Frenkel–Kontorova chain in the potential 0.4(1 − cos x)

An infinite classical chain has atoms at real positions xᵢ, measured as phases of the substrate (radians in H), and H = Σ [W(xᵢ₊₁ − xᵢ) + V(xᵢ)], with W(d) = (d − a)²/2 and V(x) = 0.4(1 − cos x). Bound the least energy per site, E₀, over all configurations and mean spacings, for a = 45°, 65°, 95°, 115°, 150° and 160°.

Bounds are rounded outwards (lower ones down, upper ones up). Gaps come from the printed bounds.

Give the link from x to y the energy W(y − x) + (V(x) + V(y))/2 + u(y) − u(x). For any bounded u the last two terms telescope, so the cheapest link bounds E₀ from below. The symmetry (x, y) → (−y, −x) allows an odd u, so take u = Σ bₘ sin mx, with m = 1 to n. A linear program chooses the bₘ, and interval arithmetic on a refined grid, with a bound on the curvature between its points, proves each minimum. By periodicity only |y − x − a| ≤ π matters.

For a = 45°, the trial state, from a search of periodic ones, has every x = 0°. It gives E₀ ≤ 0.30843, while states with mean steps of 51.4° and 60° lie 15% and 28% higher (such comparisons use unrounded energies, and omit rivals with periods over 7 sites, which can lie closer or slightly lower). With u = 0 a cheapest link runs from about −20° to 20°, and changes sin x by 0.68, which a chain cannot do on average. Percentages are relative to the upper bound.

n | bₘ | lower bound | gap
0 | – | 0.0277 | 91%
1 | 0.48 | 0.2655 | 14%
2 | 0.519, 0.057 | 0.2976 | 3.5%
3 | 0.527, 0.064, 0.016 | 0.30524 | 1.0%
5 | not listed | 0.30839 | 0.013%

For a = 65°, the trial state has 29 relaxed values of x (not listed) and repeats 1800° further on, a mean step of 62.1°. It gives E₀ ≤ 0.36452, while states with mean steps of 60° and 51.4° lie 0.074% and 3.5% higher. With u = 0 a cheapest link runs from about −30° to 30°, and changes sin x by 1.0.

n | bₘ | lower bound | gap
0 | – | 0.0573 | 84%
1 | 0.314 | 0.3314 | 9.1%
2 | 0.3177, 0.0197 | 0.36120 | 0.91%
3 | 0.3171, 0.0198, 0.0017 | 0.36394 | 0.16%
5 | not listed | 0.36444 | 0.022%

For a = 95°, the trial state has 23 relaxed values of x (not listed) and repeats 2160° further on, a mean step of 93.9°. It gives E₀ ≤ 0.38154, while states with mean steps of 90° and 102.9° lie 0.58% and 3.0% higher. With u = 0 a cheapest link runs from about −44° to 44°, and changes sin x by 1.4.

n | bₘ | lower bound | gap
0 | – | 0.119 | 69%
1 | 0.183 | 0.3630 | 4.9%
2 | 0.1830, 0.0093 | 0.38127 | 0.071%

For a = 115°, the trial state has 22 relaxed values of x (not listed) and repeats 2520° further on, a mean step of 114.5°. It gives E₀ ≤ 0.38589, while states with mean steps of 120° and 102.9° lie 0.96% and 5.2% higher. With u = 0 a cheapest link runs from about −53° to 53°, and changes sin x by 1.6. A step is skipped if the linear program's unrounded optimum gains under 0.1% on the step before.

n | bₘ | lower bound | gap
0 | – | 0.171 | 56%
1 | 0.127 | 0.3713 | 3.8%
2 | 0.1268, 0.0077 | 0.38512 | 0.20%
3 | – | gains under 0.1% | –
5 | not listed | 0.38582 | 0.018%

For a = 150°, the trial state has 12 relaxed values of x (not listed) and repeats 1800° further on, a mean step of 150°. It gives E₀ ≤ 0.38920, while states with mean steps of 154.3° and 144° lie 0.76% and 1.3% higher. With u = 0 a cheapest link runs from about −70° to 70°, and changes sin x by 1.9.

n | bₘ | lower bound | gap
0 | – | 0.278 | 29%
1 | 0.0536 | 0.3786 | 2.7%
2 | 0.0522, 0.0100 | 0.38732 | 0.48%
3 | 0.0526, 0.0105, 0.0013 | 0.38895 | 0.064%

For a = 160°, the trial state takes x = −2.9°, 152.6°, 318.7°, 469.7°, 642.2°, 792.4°, 964.3°, 1115.7°, 1280.3° and repeats 1440° further on, a mean step of 160°. It gives E₀ ≤ 0.38949, while states with mean steps of 154.3° and 144° lie 1.2% and 9.9% higher. With u = 0 a cheapest link runs from about −74° to 74°, and changes sin x by 1.9.

n | bₘ | lower bound | gap
0 | – | 0.3115 | 20%
1 | 0.0353 | 0.3793 | 2.6%
2 | 0.0333, 0.0129 | 0.38682 | 0.69%
3 | 0.0338, 0.0148, 0.0017 | 0.38939 | 0.026%

The lower bounds took 5 s.